How much charge puts AlH¹³⁺'s 3dδ level at −625/72?

An electron in ℝ³ has H = −½Δ − λ(13/r_A + 1/r_B) in atomic units, with A and B fixed 1.2 apart. 3dδ is the lowest level with axial angular momentum 2. We enclose the coupling λ at which its energy is −625/72.

Bounds are rounded outwards (lower ones down, upper ones up), and the denominator ⟨P·WP⟩ is rounded down. Gaps come from the printed bounds.

Put ξ = (r_A+r_B)/1.2, η = (r_B−r_A)/1.2 and ψ = (x+iy)²e^(−2.5ξ)P(ξ,η), with AB along z. Times 2r_Ar_B, the equation becomes LP = λWP, with W = 16.8ξ + 14.4η ≥ 2.4 and
LP = −(ξ²−1)(P_ξξ − 5P_ξ) − 6ξ(P_ξ − 2.5P) − (1−η²)(P_ηη − 6.25P) + 6ηP_η.
L is symmetric for the weight [(ξ²−1)(1−η²)]²e^(−5ξ), under which ξ and η are independent, with ⟨ξ⟩ = 73/43, ⟨ξ²⟩ = 653/215, ⟨η²⟩ = 1/7, ⟨η⁴⟩ = 1/21, ⟨η⁶⟩ = 5/231, ⟨η⁸⟩ = 5/429, ⟨η¹⁰⟩ = 1/143 and ⟨η¹²⟩ = 1/221.

λ is the lowest eigenvalue of this problem, and Temple's bound needs a floor ρ under the second. The values of 1/λ are the eigenvalues of the attraction relative to −½Δ + 625/72. For one charge Z they are (6/25)Z times 1/3 (once), 1/4, 1/5, …, from hydrogen's levels at m = 2. By Weyl's inequality, the sum's second is at most A's second plus B's first. So 1/λ₂ ≤ (78/25)(1/4) + (6/25)(1/3), and ρ = 50/43 will do. Adding the two top ones already gives λ ≥ 25/28.

L acts as
L(1) = 6.25 + 15ξ − 6.25η²,
L(η) = 12.25η + 15ξη − 6.25η³,
L(η²) = −2 + 20.25η² + 15ξη² − 6.25η⁴,
L(η³) = −6η + 30.25η³ + 15ξη³ − 6.25η⁵,
L(η⁴) = −12η² + 42.25η⁴ + 15ξη⁴ − 6.25η⁶,
so P = 3 + 7η + 9η² + 7η³ + 2η⁴ has LP = 0.75 + 45ξ + 43.75η + 105ξη + 139.5η² + 135ξη² + 168η³ + 105ξη³ + 28.25η⁴ + 30ξη⁴ − 43.75η⁵ − 12.5η⁶ and WP = 50.4ξ + 43.2η + 117.6ξη + 100.8η² + 151.2ξη² + 129.6η³ + 117.6ξη³ + 100.8η⁴ + 33.6ξη⁴ + 28.8η⁵.
Then ⟨P·LP⟩/⟨P·WP⟩ ≈ 1149.92/1243.86, the mean, is between 0.9244 and 0.9245, so λ ≤ 0.9245. The residual f = LP − 0.92WP is
0.75 − 1.368ξ + 4.006η − 3.192ξη + 46.764η² − 4.104ξη² + 48.768η³ − 3.192ξη³ − 64.486η⁴ − 0.912ξη⁴ − 70.246η⁵ − 12.5η⁶.
Averaged over η, f² is about 40.83 − 29.58ξ + 7.215ξ², and its exact coefficients give ⟨f²⟩ ≤ 12.6. The variance is at most ⟨f²/W⟩/⟨P·WP⟩, and W ≥ 2.4 puts that under 12.6/(2.4×1243.86) ≤ 0.00423. Temple's bound, mean − variance/(ρ − mean), is λ ≥ 0.9244 − 0.00423/(50/43 − 0.9245) ≥ 0.906.

Goerisch's device recovers what W ≥ 2.4 wastes: for any polynomial w, ⟨f²/W⟩ ≤ 2⟨fw⟩ − ⟨Ww²⟩ + ⟨(f−Ww)²⟩/2.4. From 5.25 at w = 0, the best w of degrees (0,1) in ξ and η gives 4.91 (λ ≥ 0.9078), (1,2) gives 4.29 (λ ≥ 0.9099), (1,4) gives 0.541 (λ ≥ 0.9225), (2,6) gives 0.392 (λ ≥ 0.9230) and (4,8) gives 0.386 (λ ≥ 0.9230).

At w = 0, dropping any term but the 3 from 3 + 7η + 9η² + 7η³ + 2η⁴ leaves only λ ≤ 1.02 without 7η, only λ ≤ 0.979 without 9η², [0.315, 0.939] without 7η³ and [0.856, 0.926] without 2η⁴.

Lehmann's method maximizes Temple's bound over all P of given degrees in ξ and η, still with ρ = 50/43. The small w has the same degrees as P, and the large w, which the gap refers to, one more in ξ and two more in η. Each row raises whichever degree turns out to help more.
degrees | λ ≥ (small w) | λ ≥ (large w) | λ ≤ | gap/λ | time
(0,0) | none | 0.373 | 1.081 | 77% | 1 ms
(0,1) | 0.528 | 0.884 | 0.963 | 8.5% | 2 ms
(0,2) | 0.867 | 0.915 | 0.932 | 1.8% | 3 ms
(0,3) | 0.9111 | 0.9218 | 0.9250 | 0.35% | 4 ms
(0,4) | 0.92046 | 0.92359 | 0.92422 | 0.068% | 6 ms
(0,5) | 0.92201 | 0.92389 | 0.92417 | 0.030% | 8 ms
(1,5) | 0.923895 | 0.924032 | 0.924071 | 0.0042% | 30 ms
(1,6) | 0.923978 | 0.924053 | 0.924068 | 0.0016% | 30 ms
(2,6) | 0.9240544 | 0.9240635 | 0.9240659 | 0.00026% | 80 ms

By scaling, charges 13 and 1 at the distance 1.2λ have the energy (−625/72)/λ². By the virial theorem, distance times energy falls as they part, so AlH¹³⁺ at 1.2 has 3dδ below (−625/72)/0.924066 ≤ −9.393.